Sharing out the kinetic energy in HeH₄⁵⁺ as a piece of the triangular lattice

Nuclei 1–5, of charges 2, 1, 1, 1, 1, are fixed in the xy plane at (0,2), (1,1), (2,0), (2,2) and (3,3), with x in units of 0.5 and y in units of 0.5√3. An electron in ℝ³, at distances r₁, …, r₅ from them, has H = −½Δ − 2/r₁ − 1/r₂ − 1/r₃ − 1/r₄ − 1/r₅ in atomic units. How well do fragments of fewer than 5 nuclei bound its ground energy E from below?

Bounds are rounded outwards (lower ones down, upper ones up). Gaps, and the percentages of them closed, come from the printed bounds.

The point group is Cs, and no two sites are equivalent. The distances are
site | to 1 | to 2 | to 3 | to 4 | to 5
1 | 0 | 1 | 2 | 1 | 1.73
2 | 1 | 0 | 1 | 1 | 2
3 | 2 | 1 | 0 | 1.73 | 2.65
4 | 1 | 1 | 1.73 | 0 | 1
5 | 1.73 | 2 | 2.65 | 1 | 0

If H is an average of Hamiltonians with charges on fewer sites, E is at least the average of their ground energies, since H's ground state is a trial state for each of these fragments. Single atoms do best with charge 6 each and the weights 1/3, 1/6, 1/6, 1/6 and 1/6, which gives E ≥ −18. For more sites, a search with linear programs picks weights, and charges in steps of 0.5. Beyond pairs it skips some sets of sites, favouring the most spread out. Pairs are certified in spheroidal coordinates, larger fragments by Birman–Schwinger.

With nearest-neighbour pairs:
−½Δ − 4/r₁ − 2/r₂ (sites 1 apart) ≥ −10.049, weight 1/4
−½Δ − 4/r₁ − 2/r₄ (sites 1 apart) ≥ −10.049, weight 1/4
−½Δ − 2/r₂ − 4/r₃ (sites 1 apart) ≥ −10.049, weight 1/4
−½Δ − 2/r₄ − 4/r₅ (sites 1 apart) ≥ −10.049, weight 1/4
The charges add up: (1/4)(4) + (1/4)(4) = 2 on {1}; (1/4)(2) + (1/4)(2) = 1 on {2}; (1/4)(4) = 1 on {3}; (1/4)(2) + (1/4)(2) = 1 on {4}; (1/4)(4) = 1 on {5}. So E ≥ −(1/4)(10.049) − (1/4)(10.049) − (1/4)(10.049) − (1/4)(10.049) ≥ −10.049.

With all pairs:
−½Δ − 3/r₁ − 3/r₃ (sites 2 apart) ≥ −6.108, weight 1/3
−½Δ − 3/r₁ − 3/r₄ (sites 1 apart) ≥ −8.199, weight 1/3
−½Δ − 3/r₂ − 3/r₅ (sites 2 apart) ≥ −6.108, weight 1/3
The charges add up: (1/3)(3) + (1/3)(3) = 2 on {1}; (1/3)(3) = 1 on {2}; (1/3)(3) = 1 on {3}; (1/3)(3) = 1 on {4}; (1/3)(3) = 1 on {5}. So E ≥ −(1/3)(6.108) − (1/3)(8.199) − (1/3)(6.108) ≥ −6.805.

With triples:
−½Δ − 2/r₁ − 2/r₂ − 2/r₅ (sites 1, 1.73, 2 apart) ≥ −5.551, weight 1/2
−½Δ − 2/r₁ − 2/r₃ − 2/r₄ (sites 2, 1, 1.73 apart) ≥ −5.551, weight 1/2
The charges add up: (1/2)(2) + (1/2)(2) = 2 on {1}; (1/2)(2) = 1 on {2}; (1/2)(2) = 1 on {3}; (1/2)(2) = 1 on {4}; (1/2)(2) = 1 on {5}. So E ≥ −(1/2)(5.551) − (1/2)(5.551) ≥ −5.551.

With quadruples:
−½Δ − 2/r₁ − 1/r₂ − 1/r₃ − 1.5/r₄ (sites 1, 2, 1, 1, 1, 1.73 apart) ≥ −5.356, weight 1/3
−½Δ − 2/r₁ − 1.5/r₂ − 0.5/r₃ − 1.5/r₄ ≥ −5.715, weight 1/9
−½Δ − 2/r₁ − 1.5/r₂ − 0.5/r₃ − 2/r₅ (sites 1, 2, 1.73, 1, 2, 2.65 apart) ≥ −5.147, weight 1/3
−½Δ − 2/r₁ − 2/r₃ − 1.5/r₄ − 1.5/r₅ (sites 2, 1, 1.73, 1.73, 2.65, 1 apart) ≥ −5.894, weight 2/9
The charges add up: (1/3)(2) + (1/9)(2) + (1/3)(2) + (2/9)(2) = 2 on {1}; (1/3)(1) + (1/9)(1.5) + (1/3)(1.5) = 1 on {2}; (1/3)(1) + (1/9)(0.5) + (1/3)(0.5) + (2/9)(2) = 1 on {3}; (1/3)(1.5) + (1/9)(1.5) + (2/9)(1.5) = 1 on {4}; (1/3)(2) + (2/9)(1.5) = 1 on {5}. So E ≥ −(1/3)(5.356) − (1/9)(5.715) − (1/3)(5.147) − (2/9)(5.894) ≥ −5.446.

All 5 nuclei together, with 10 Sturmian shells each, give −5.351 ≤ E ≤ −5.328 in 2.3 s. Gaps are measured from −5.328.
fragments | site sets tried | lower | gap/(−E) | previous gap closed | added time
atoms | 5 | −18 | 238% | – | –
nearest-neighbour pairs | 5 | −10.049 | 89% | 63% | 0.5 s
all pairs | 10 | −6.805 | 28% | 69% | 0.3 s
triples | 7 | −5.551 | 4.2% | 85% | 11 s
quadruples | 4 | −5.446 | 2.2% | 47% | 23 s

By weight, the chosen pairs are 1.67 apart, against 1.51 over all 10 pairs. Searching again without one pair takes −6.805 to −7.017 for {1,3}, −6.911 for {1,4} and −6.911 for {2,5}. The pair bound lets each fragment choose its own state, with these uncertified moments:
state | ⟨−½Δ⟩ | ⟨1/r⟩ at 1 | ⟨1/r⟩ at 2 | ⟨1/r⟩ at 3 | ⟨1/r⟩ at 4 | ⟨1/r⟩ at 5
{1,3}, charges 3, 3 | 4.13 | 1.71 | – | 1.71 | – | –
{1,4}, charges 3, 3 | 4.27 | 2.08 | – | – | 2.08 | –
{2,5}, charges 3, 3 | 4.13 | – | 1.71 | – | – | 1.71
all 5 | 2.1 | 1.82 | 1.24 | 0.604 | 1.28 | 0.658
On average they pay 4.18 of kinetic energy for 11.0 of attraction, where the real state pays 2.1 for 7.4.

The nuclei repel by at least 10.61, so the −10.049 from nearest-neighbour pairs, unlike the atoms' bound, puts this geometry above −2, the energy of He⁺ and 4 distant bare nuclei.